A renormalized lower bound for a spin-½ chain with XX and Z terms

Each site n ∈ ℤ has a spin ½, with Pauli matrices Xₙ, Yₙ, Zₙ, and

H = Σₙ [−XₙXₙ₊₁ + Zₙ].

Bound the ground-state energy per site, e, by consistent marginals that a matrix-product tensor compresses.

Bounds are rounded outwards (lower ones down, upper ones up). Gaps come from the printed numbers.

Take the matrix-product state with A(↑) = [[7, −5], [−5, −5]] and A(↓) = [[15, 2], [2, 8]]. On the entries 11, 12, 22 of a symmetric M, its transfer map M → ΣAMAᵀ is [[274, −10, 29], [−5, 114, 41], [29, 82, 89]], with leading eigenvalue 278.46. Contracting with the fixed point [[0.864, 0.008], [0.008, 0.136]] (shown rounded) on both sides gives ⟨XₙXₙ₊₁⟩ = 0.66755 and ⟨Zₙ⟩ = −0.60488, so e ≤ −1.2724. Bond dimension χ = 16 gives e ≤ −1.27323. The best product state found has −1.25000, which puts the correlation energy at about 0.02323. Gaps to −1.27323, in brackets below, are fractions of that.

Minimizing the energy over density matrices of a window whose left and right marginals agree gives e ≥ −1.415 on 2 sites (610%), −1.334 on 3 (262%), −1.307 on 4 (145%), −1.295 on 5 (94%), −1.288 on 6 (64%), −1.284 on 7 (46%) and −1.2815 on 8 (36%), the last in 17 s.

Beyond six sites, keep only ω = (1⊗W⊗1)ρ(1⊗W⊗1)ᵀ, of side 4χ², where W sends the inner spins to the product of their matrices: ↑↑ → [[74, −10], [−10, 50]], ↑↓ → [[95, −26], [−85, −50]], ↓↑ → [[95, −85], [−26, −50]], ↓↓ → [[229, 46], [46, 68]], and so on. If R and L multiply in one more spin's matrix on the right and on the left, the next length's ω′ ⪰ 0 has tr_right ω′ = (1⊗R)ω(1⊗R)ᵀ and tr_left ω′ = (L⊗1)ω(L⊗1)ᵀ. The state is also averaged over the rotation by π about z, which the six-site ρ must respect. The true state meets all these conditions whatever the tensor, so each entry below is a lower bound on e. A column ends when it stalls, closes the gap or reaches a preset length.

sites | side of ρ | the tensor above | a χ = 3 tensor with energy −1.27306 | a χ = 4 tensor with energy −1.27319
8 | 256 | −1.2815 (36%), 0.2 s | −1.2815 (36%), 0.3 s | −1.2815 (36%), 3 s
12 | 4096 | −1.2770 (16%), 0.3 s | −1.2769 (16%), 1 s | −1.2769 (16%), 10 s
16 | 65536 | −1.27551 (9.8%), 0.4 s | −1.2753 (8.9%), 3 s | −1.2753 (8.9%), 18 s
24 | 2²⁴ | −1.2747 (6.3%), 0.8 s | −1.27416 (4.0%), 4 s | −1.27415 (4.0%), 38 s
32 | 2³² | −1.2744 (5.0%), 1 s | −1.27378 (2.4%), 6 s | not run

Compression leaves a gap of 0.00055 at best in this table, 15 times smaller than the 0.00827 of eight full sites. A random χ = 2 tensor gives −1.2786 (23%) on 12 sites. Altogether −1.27378 ≤ e ≤ −1.27323. The lower bound comes from the table's entry for 32 sites and χ = 3, and the upper from the state with χ = 16, by separate certificates that are not printed.

uncertified mean | optimum on 32 sites, χ = 3 | a trial state of large χ
XₙXₙ₊₁ | 0.6368 | 0.6369
Zₙ | −0.6370 | −0.6364